The second electron miniband of a GaAs/AlGaAs superlattice with four layers in 15 nm

At zero in-plane momentum, an electron's envelope u(z) has H = −(d/dz) p (d/dz) + V, with p = (38.1/m) meV nm² for a relative mass m. These model layers repeat without end:

layer | material | d (nm) | V (meV) | m
1 | Al0.2Ga0.8As | 3.5 | 165 | 0.084
2 | GaAs | 4 | 0 | 0.067
3 | Al0.2Ga0.8As | 2.5 | 165 | 0.084
4 | GaAs | 5 | 0 | 0.067

Enclose miniband 2 for all Bloch vectors, in meV.

All bounds are rounded outwards (lower ones down, upper ones up). Widths, gaps and percentages come from the printed bounds.

A free (Neumann) cut lets u jump, so it can only lower the levels. A hard (Dirichlet) one forces u = 0, and can only raise them. Neither leaves any dependence on the Bloch vector. Cutting all four interfaces leaves boxes with levels V + p(jπ/d)², from j = 0 if free and j = 1 if hard. Here p ≈ 453.571, 568.7, 453.571, 568.7 and pπ²/d² ≈ 365.4, 350.8, 716.3, 224.5. Rounded outwards, the free levels start 0, 0, 165 and the hard ones 225, 351, 531.

Cutting through the middles of layers 1 and 3 leaves two wells.

between layers | lowest free levels ≥ | lowest hard levels ≤
1 and 3 | 58.0, 230.3 | 117.1, 472.3
3 and 1 | 47.7, 190.8 | 89.3, 360.3

Sorted, these put miniband 2 in [58.0, 117.1] and miniband 3 above 190.8, which proves a gap between them.

Each level is certified by a count. A layer's solution with end values u and w gives ⟨H − E⟩ = a(u² + w²) − 2buw, where q = √(|E − V|/p), a = pq cot qd and b = pq/sin qd (hyperbolic if E < V). Adding these forms gives an exact Schur complement, a cyclic matrix in which neighbouring interfaces couple by −b (the last by +b if u is antiperiodic). So the levels below E number Σ ⌊qd/π⌋, over layers with E > V, plus that matrix's negative pivots (Wittrick–Williams).

By Floquet theory the bottom of miniband 2 is the second antiperiodic level. At E = 80.3, with p and q unrounded in the later columns:

layer | E − V | q | qd | a | b
1 | −84.7 | 0.4321 | 1.512 | 216.01 | 90.79
2 | 80.3 | 0.3758 | 1.503 | 14.48 | 214.18
3 | −84.7 | 0.4321 | 1.080 | 247.07 | 150.41
4 | 80.3 | 0.3758 | 1.879 | −68.00 | 224.25

From the interface before layer 1, the diagonal is 148.01, 230.49, 261.55, 179.07 and the corner entry 224.25. These rounded entries have pivots 148, 175, −0.88, 103, of the same signs as the exact ones, so the count is 0 + 1 = 1 and the bottom is above 80.3.

The top of miniband 2 is the second periodic level. At E = 103.8:

layer | E − V | q | qd | a | b
1 | −61.2 | 0.3673 | 1.286 | 194.187 | 99.750
2 | 103.8 | 0.4272 | 1.709 | −33.784 | 245.292
3 | −61.2 | 0.3673 | 0.918 | 229.774 | 158.232
4 | 103.8 | 0.4272 | 2.136 | −154.158 | 287.735

From the interface before layer 1, the diagonal is 40.029, 160.403, 195.990, 75.616 and the corner entry −287.735. These rounded entries have pivots 40.0, −88.2, 878, −1.5, of the same signs as the exact ones, so the count is 0 + 2 = 2 and the top is below 103.8.

Bisecting on the same count gives the levels for each choice of cut:

cut at | bottom ≥ | top ≤ | excess over the last row's width | time
every interface | 0 | 351 | 1397% | –
every barrier | 58.0 | 117.1 | 152% | 0.2 s
middle of layer 1 only | 78.3 | 105.0 | 14% | 58 ms on average
middle of layer 2 only | 78 | 207 | 450% | –
middle of layer 3 only | 69.0 | 106.6 | 60% | –
middle of layer 4 only | 64 | 207 | 510% | –
no cut | 80.33 | 103.78 | – | 47 ms

The free cut in layer 3 loses about 11 at the bottom. Adding γu² just after it and subtracting γu² just before it changes nothing in the uncut crystal, but makes the bound 78.24 at γ = −170, 80.32 at γ = −350 and 78.38 at γ = −690 meV nm. These γ are chosen from the uncut crystal's edge state, as about half, once and twice its p(du/dz)/u ≈ −346 there.

With no cut, the bottom is also at most 80.34 and the top at least 103.77, so the width lies in [23.43, 23.45]. Miniband 1 ends in [63.12, 63.13], so the gap below lies in [17.20, 17.22]. Miniband 3 starts in [206.90, 206.91], so the gap above lies in [103.12, 103.14].